When does the finite-range well (1 − r⁴)² first bind in two dimensions, |m| = 1? Pointwise and averaged bounds

Take H = −∇² − g v(r) (ħ = 1, mass ½) in the continuum in two dimensions, with v(r) = (1 − r⁴)² for r < 1 and v = 0 beyond. Bound states with |m| = 1 appear at g = g₁, g₂, …. Write the radial function at zero energy as r f, and bound g₁ by iterating from f₀ = 1. Compare the start 1 − r⁴/3, and the case of |m| = 2.

Bounds are rounded outwards (lower ones down, upper ones up), and Temple's parameter ρ is rounded down. Errors and gaps come from the printed numbers.

Let h = Gf be the bounded solution of −h″ − 3h′/r = v f on r ≤ 1 with h′(1) = −2h(1), which joins on to the radial function 1/r outside. G has a positive kernel and eigenvalues 1/gⱼ, so g₁ lies between the extremes of f/Gf for any positive f (Collatz–Wielandt). Put fₙ₊₁ = Gfₙ.

v f₀ = 1 − 2r⁴ + r⁸
f₁ = 2/15 − r²/8 + r⁶/24 − r¹⁰/120
f₀/f₁ has its minimum 1/(2/15) = 15/2 = 7.5 at r = 0, and has its maximum 1/(1/24) = 24 at r = 1. Indeed f₀ − (15/2)f₁ = r²(15 − 5r⁴ + r⁸)/16 ≥ 0.
v f₁ = 2/15 − r²/8 − 4r⁴/15 + 7r⁶/24 + 2r⁸/15 − 13r¹⁰/60 + 7r¹⁴/120 − r¹⁸/120
f₂ = 83/6400 − r²/60 + r⁴/192 + r⁶/180 − 7r⁸/1920 − r¹⁰/900 + 13r¹²/10080 − 7r¹⁶/34560 + r²⁰/52800
f₁/f₂ has its minimum (2/15)/(83/6400) = 2560/249 ≈ 10.281 at r = 0, and has its maximum (1/24)/(71/20790) = 3465/284 ≈ 12.201 at r = 1. Then f₃ and f₄ are found in the same way, but not written out.

G is symmetric, so aᵢ₊ⱼ = ∫₀¹ r³ v fᵢ fⱼ dr depends only on i + j, and each aₖ/aₖ₊₁ is a Rayleigh quotient above g₁.
a₀ = 1/4 − 1/4 + 1/12 = 1/12 ≈ 0.08333333
a₁ = 1/30 − 1/48 − 1/30 + 7/240 + 1/90 − 13/840 + 7/2160 − 1/2640 = 71/10395 ≈ 0.006830207, a₀/a₁ = 3465/284 ≈ 12.20070
a₂ = 189361/319334400 ≈ 0.0005929865, a₁/a₂ = 2181120/189361 ≈ 11.51832
a₃ ≈ 0.000051978661, a₂/a₃ ≈ 11.40827
a₄ ≈ 4.5647068×10⁻⁶, a₃/a₄ ≈ 11.38708

Temple's inequality needs a number ρ ≤ g₂. Here Tr G = ∫₀¹ r v dr/2 = 2/15 ≈ 0.13333, so g₁ ≤ a₁/a₂ ≤ 11.52 gives g₂ ≥ 1/(2/15 − 1/11.52) ≥ 21.4. With ρ = 21.4, g₁ ≥ (ρaₖ₊₁ − aₖ)/(ρaₖ₊₂ − aₖ₊₁) if the numerator is positive, and k = 0 gives about 0.0628331/0.00585971. The row for fₙ gives the extremes of fₙ₋₁/fₙ, and then Temple's lower and Rayleigh's upper bound from the unrounded moments up to a₂ₙ, each pair with its relative gap.

iterate | least ratio | greatest | gap/g₁ | Temple | Rayleigh | gap/g₁
f₁ | 7.5 | 24.0 | 145% | 10.72 | 11.52 | 7.0%
f₂ | 10.2 | 12.21 | 18% | 11.362 | 11.3871 | 0.22%
f₃ | 11.10 | 11.52 | 3.7% | 11.38083 | 11.38186 | 0.0090%
f₄ | 11.319 | 11.409 | 0.79% | 11.381586 | 11.381632 | 0.00040%

A validated node count gives 11.3816212 < g₁ < 11.3816213, and g₂ ≈ 53.96. Measured from the middle of that interval, the last step divided the least ratio's error by 4.5 and Rayleigh's by 22. Knowing g₂ ≥ 53.9 would raise Temple's bound at f₂ to 11.38139, and cut its error from 0.17% to 0.0020%.

Starting instead from f₀ = 1 − r⁴/3:
v f₀ = 1 − 7r⁴/3 + 5r⁸/3 − r¹²/3
f₁ = 8/63 − r²/8 + 7r⁶/144 − r¹⁰/72 + r¹⁴/672
f₀/f₁ has its minimum 1/(8/63) = 63/8 = 7.875 at r = 0, and has its maximum (2/3)/(11/288) = 192/11 ≈ 17.455 at r = 1. Indeed f₀ − (63/8)f₁ = r²(756 − 256r² − 294r⁴ + 84r⁸ − 9r¹²)/768 ≥ 0.
v f₁ = 8/63 − r²/8 − 16r⁴/63 + 43r⁶/144 + 8r⁸/63 − 17r¹⁰/72 + 157r¹⁴/2016 − 17r¹⁸/1008 + r²²/672
f₂ = 187/15360 − r²/63 + r⁴/192 + r⁶/189 − 43r⁸/11520 − r¹⁰/945 + 17r¹²/12096 − 157r¹⁶/580608 + 17r²⁰/443520 − r²⁴/419328
f₁/f₂ has its minimum (8/63)/(187/15360) = 40960/3927 ≈ 10.430 at r = 0, and has its maximum (11/288)/(20633/6486480) = 495495/41266 ≈ 12.007 at r = 1.
a₀ = 1/4 − 1/3 + 11/54 − 1/18 + 1/180 = 19/270 ≈ 0.07037037
a₁ = 7211/1216215 ≈ 0.005929050, a₀/a₁ = 171171/14422 ≈ 11.86874
a₂ ≈ 0.0005168834, a₁/a₂ ≈ 11.47077
So a₁/a₂ gives g₁ ≤ 11.471, an error of 0.79% instead of 1.2%, and f₁/f₂ lies between 10.43 and 12.01, a gap of 14% instead of 18%.

For |m| = 2, the radial function is r²f, −h″ − 5h′/r = v f with h′(1) = −4h(1), and aᵢ₊ⱼ = ∫₀¹ r⁵ v fᵢ fⱼ dr. From f₀ = 1:
v f₀ = 1 − 2r⁴ + r⁸
f₁ = 1/15 − r²/12 + r⁶/30 − r¹⁰/140
f₀/f₁ has its minimum 1/(1/15) = 15 at r = 0, and has its maximum 1/(1/105) = 105 at r = 1. Indeed f₀ − 15f₁ = r²(35 − 14r⁴ + 3r⁸)/28 ≥ 0.
v f₁ = 1/15 − r²/12 − 2r⁴/15 + r⁶/5 + r⁸/15 − 11r¹⁰/70 + r¹⁴/21 − r¹⁸/140
f₂ = 289/100800 − r²/180 + r⁴/384 + r⁶/450 − r⁸/480 − r¹⁰/2100 + 11r¹²/13440 − r¹⁶/6720 + r²⁰/67200
f₁/f₂ has its minimum (1/15)/(289/100800) = 6720/289 ≈ 23.253 at r = 0, and has its maximum (1/105)/(53/201600) = 1920/53 ≈ 36.226 at r = 1.
a₀ = 1/6 − 1/5 + 1/14 = 4/105 ≈ 0.03809524
a₁ = 1/90 − 1/96 − 1/75 + 1/60 + 1/210 − 11/1120 + 1/420 − 1/3360 = 53/50400 ≈ 0.001051587, a₀/a₁ = 1920/53 ≈ 36.22642
a₂ = 214477/6432426000 ≈ 0.00003334310, a₁/a₂ = 13528515/428954 ≈ 31.53838
a₃ ≈ 1.0941882×10⁻⁶, a₂/a₃ ≈ 30.47291
a₄ ≈ 3.6272320×10⁻⁸, a₃/a₄ ≈ 30.16593
Tr G² = 13/10080 ≈ 0.0012897 and g₁ ≤ a₁/a₂ ≤ 31.54 allow ρ = 59.2. Temple's quotient at f₂ is about 0.0000314328/(1.05313×10⁻⁶), so the moments give 29.84 ≤ g₁ ≤ 30.17, while f₁/f₂ lies between 23.2 and 36.3. These gaps are 1.1% and 44% of the node count's g₁ ≈ 30.02.